Bounding H² instead of H: five Pauli strings on two qubits

Each site has a spin ½ with Pauli matrices X, Y, Z, and a string is a product of these. Enclose the lowest eigenvalue E₀ of
  (a) H = 2Z₁X₂ + 2Y₁X₂ − 2X₁Z₂ − Y₁Z₂ − 2X₁Y₂
  (b) H = 4Z₁X₂ − 3Y₁X₂ − X₁Z₂ + Y₁Z₂ + 3X₁Y₂
  (c) H = −Z₁X₂ − 2Y₁X₂ − 2X₁Z₂ + Y₁Z₂ − X₁Y₂

Bounds, including intermediate ones, are rounded outwards (lower ones down, upper ones up). Percentages come from the rounded numbers as printed.

(a) A sum Σ aP of mutually anticommuting strings squares to Σ a², so it is at least −√(Σ a²). Splitting the terms into such groups,
  2Z₁X₂ + 2Y₁X₂ ≥ −√(4 + 4) = −2√2
  −2X₁Z₂ − 2X₁Y₂ ≥ −√(4 + 4) = −2√2
  −Y₁Z₂ ≥ −1
and E₀ ≥ −1 − 4√2 ≥ −6.6569.

In H², only commuting pairs leave cross terms:
  2(2Z₁X₂)(−2X₁Z₂) = −8Y₁Y₂
  2(2Z₁X₂)(−Y₁Z₂) = 4X₁Y₂
  2(2Z₁X₂)(−2X₁Y₂) = 8Y₁Z₂
  2(2Y₁X₂)(−2X₁Z₂) = 8Z₁Y₂
  2(2Y₁X₂)(−2X₁Y₂) = −8Z₁Z₂
  2(−Y₁Z₂)(−2X₁Y₂) = −4Z₁X₂
So H² = 17 − 8Y₁Y₂ + 4X₁Y₂ + 8Y₁Z₂ + 8Z₁Y₂ − 8Z₁Z₂ − 4Z₁X₂.

Grouping again,
  −8Z₁Z₂ + 8Y₁Z₂ ≤ √(64 + 64) = 8√2
  4X₁Y₂ + 8Z₁Y₂ − 8Y₁Y₂ ≤ √(16 + 64 + 64) = 12
  −4Z₁X₂ ≤ 4
Thus H² ≤ 33 + 8√2 and E₀ ≥ −6.6569.

Squaring once more helps. B = H² − 17 has B² = 288 + 64X₁Z₂ − 64Z₁X₂ − 64Y₁X₂ + 32Y₁Z₂ + 64X₁Y₂, where
  −64Z₁X₂ − 64Y₁X₂ ≤ √(4096 + 4096) = 64√2
  64X₁Z₂ + 64X₁Y₂ ≤ √(4096 + 4096) = 64√2
  32Y₁Z₂ ≤ 32
so B ≤ 22.3835 and E₀ ≥ −6.2757.

For an upper bound, take the state (unnormalized, with Z = 1 on ↑):
  (3 − 3i)|↑↑⟩ + (−2 + 7i)|↑↓⟩ + 7|↓↑⟩ + (4 − 2i)|↓↓⟩ on sites 1 and 2, with ⟨X₁Y₂⟩ = 11/14, ⟨X₁Z₂⟩ = 43/70, ⟨Y₁X₂⟩ = −43/70, ⟨Y₁Z₂⟩ = 9/14, ⟨Z₁X₂⟩ = −11/14
This gives ⟨H⟩ = 2·(−11/14) + 2·(−43/70) − 2·(43/70) − 9/14 − 2·(11/14) = −437/70 ≤ −6.2428.

Hence −6.2757 ≤ E₀ ≤ −6.2428, a gap of 0.53% of the trial energy's depth below the spectrum's mean (at 0). Numerically (uncertified) E₀ ≈ −6.2524, so the lower bound has 71% of the slack.

(b) Grouping the terms,
  4Z₁X₂ − 3Y₁X₂ ≥ −√(16 + 9) = −5
  −X₁Z₂ + 3X₁Y₂ ≥ −√(1 + 9) = −√10
  Y₁Z₂ ≥ −1
and E₀ ≥ −6 − √10 ≥ −9.1623.

The cross terms are
  2(4Z₁X₂)(−X₁Z₂) = −8Y₁Y₂
  2(4Z₁X₂)(Y₁Z₂) = −8X₁Y₂
  2(4Z₁X₂)(3X₁Y₂) = −24Y₁Z₂
  2(−3Y₁X₂)(−X₁Z₂) = −6Z₁Y₂
  2(−3Y₁X₂)(3X₁Y₂) = −18Z₁Z₂
  2(Y₁Z₂)(3X₁Y₂) = −6Z₁X₂
So H² = 36 − 8Y₁Y₂ − 8X₁Y₂ − 24Y₁Z₂ − 6Z₁Y₂ − 18Z₁Z₂ − 6Z₁X₂.

Grouping again,
  −18Z₁Z₂ − 24Y₁Z₂ ≤ √(324 + 576) = 30
  −8X₁Y₂ − 6Z₁Y₂ − 8Y₁Y₂ ≤ √(64 + 36 + 64) = 2√41
  −6Z₁X₂ ≤ 6
Thus H² ≤ 72 + 2√41 and E₀ ≥ −9.2091.

Squaring once more helps. B = H² − 36 has B² = 1100 + 96X₁Z₂ − 384Z₁X₂ + 288Y₁X₂ − 96Y₁Z₂ − 288X₁Y₂, where
  −384Z₁X₂ + 288Y₁X₂ ≤ √(147456 + 82944) = 480
  96X₁Z₂ − 288X₁Y₂ ≤ √(9216 + 82944) = 96√10
  −96Y₁Z₂ ≤ 96
so B ≤ 44.4925 and E₀ ≥ −8.9718.

For an upper bound, take the state:
  (4 − i)|↑↑⟩ − 7|↑↓⟩ + (1 − 7i)|↓↑⟩ + (1 − 4i)|↓↓⟩ on sites 1 and 2, with ⟨X₁Y₂⟩ = −128/133, ⟨X₁Z₂⟩ = 36/133, ⟨Y₁X₂⟩ = 68/133, ⟨Y₁Z₂⟩ = −110/133, ⟨Z₁X₂⟩ = −6/7
This gives ⟨H⟩ = 4·(−6/7) − 3·(68/133) − 36/133 − 110/133 + 3·(−128/133) = −170/19 ≤ −8.9473.

Hence −8.9718 ≤ E₀ ≤ −8.9473, a gap of 0.27% of the trial energy's depth below the spectrum's mean (at 0). Numerically E₀ ≈ −8.9595, so the lower bound has 50% of the slack.

(c) Grouping the terms,
  −2Y₁X₂ + Y₁Z₂ ≥ −√(4 + 1) = −√5
  −2X₁Z₂ − X₁Y₂ ≥ −√(4 + 1) = −√5
  −Z₁X₂ ≥ −1
and E₀ ≥ −1 − 2√5 ≥ −5.4722.

The cross terms are
  2(−Z₁X₂)(−2X₁Z₂) = 4Y₁Y₂
  2(−Z₁X₂)(Y₁Z₂) = 2X₁Y₂
  2(−Z₁X₂)(−X₁Y₂) = −2Y₁Z₂
  2(−2Y₁X₂)(−2X₁Z₂) = −8Z₁Y₂
  2(−2Y₁X₂)(−X₁Y₂) = 4Z₁Z₂
  2(Y₁Z₂)(−X₁Y₂) = 2Z₁X₂
So H² = 11 + 4Y₁Y₂ + 2X₁Y₂ − 2Y₁Z₂ − 8Z₁Y₂ + 4Z₁Z₂ + 2Z₁X₂.

Grouping again,
  4Z₁Z₂ − 2Y₁Z₂ ≤ √(16 + 4) = 2√5
  2X₁Y₂ − 8Z₁Y₂ + 4Y₁Y₂ ≤ √(4 + 64 + 16) = 2√21
  2Z₁X₂ ≤ 2
Thus H² ≤ 13 + 2√5 + 2√21 and E₀ ≥ −5.1612.

Squaring once more helps. B = H² − 11 has B² = 108 + 16X₁Z₂ + 8Z₁X₂ + 16Y₁X₂ − 8Y₁Z₂ + 8X₁Y₂, where
  16Y₁X₂ − 8Y₁Z₂ ≤ √(256 + 64) = 8√5
  16X₁Z₂ + 8X₁Y₂ ≤ √(256 + 64) = 8√5
  8Z₁X₂ ≤ 8
so B ≤ 12.3198 and E₀ ≥ −4.8291.

For an upper bound, take the state:
  6|↑↑⟩ + (3 − 3i)|↑↓⟩ + (3 − 2i)|↓↑⟩ + (−1 + 6i)|↓↓⟩ on sites 1 and 2, with ⟨X₁Y₂⟩ = ⟨Z₁X₂⟩ = 33/52, ⟨X₁Z₂⟩ = ⟨Y₁X₂⟩ = 3/4, ⟨Y₁Z₂⟩ = −27/52
This gives ⟨H⟩ = −33/52 − 2·(3/4) − 2·(3/4) − 27/52 − 33/52 = −249/52 ≤ −4.7884.

Hence −4.8291 ≤ E₀ ≤ −4.7884, a gap of 0.85% of the trial energy's depth below the spectrum's mean (at 0). Numerically E₀ ≈ −4.8064, so the lower bound has 56% of the slack.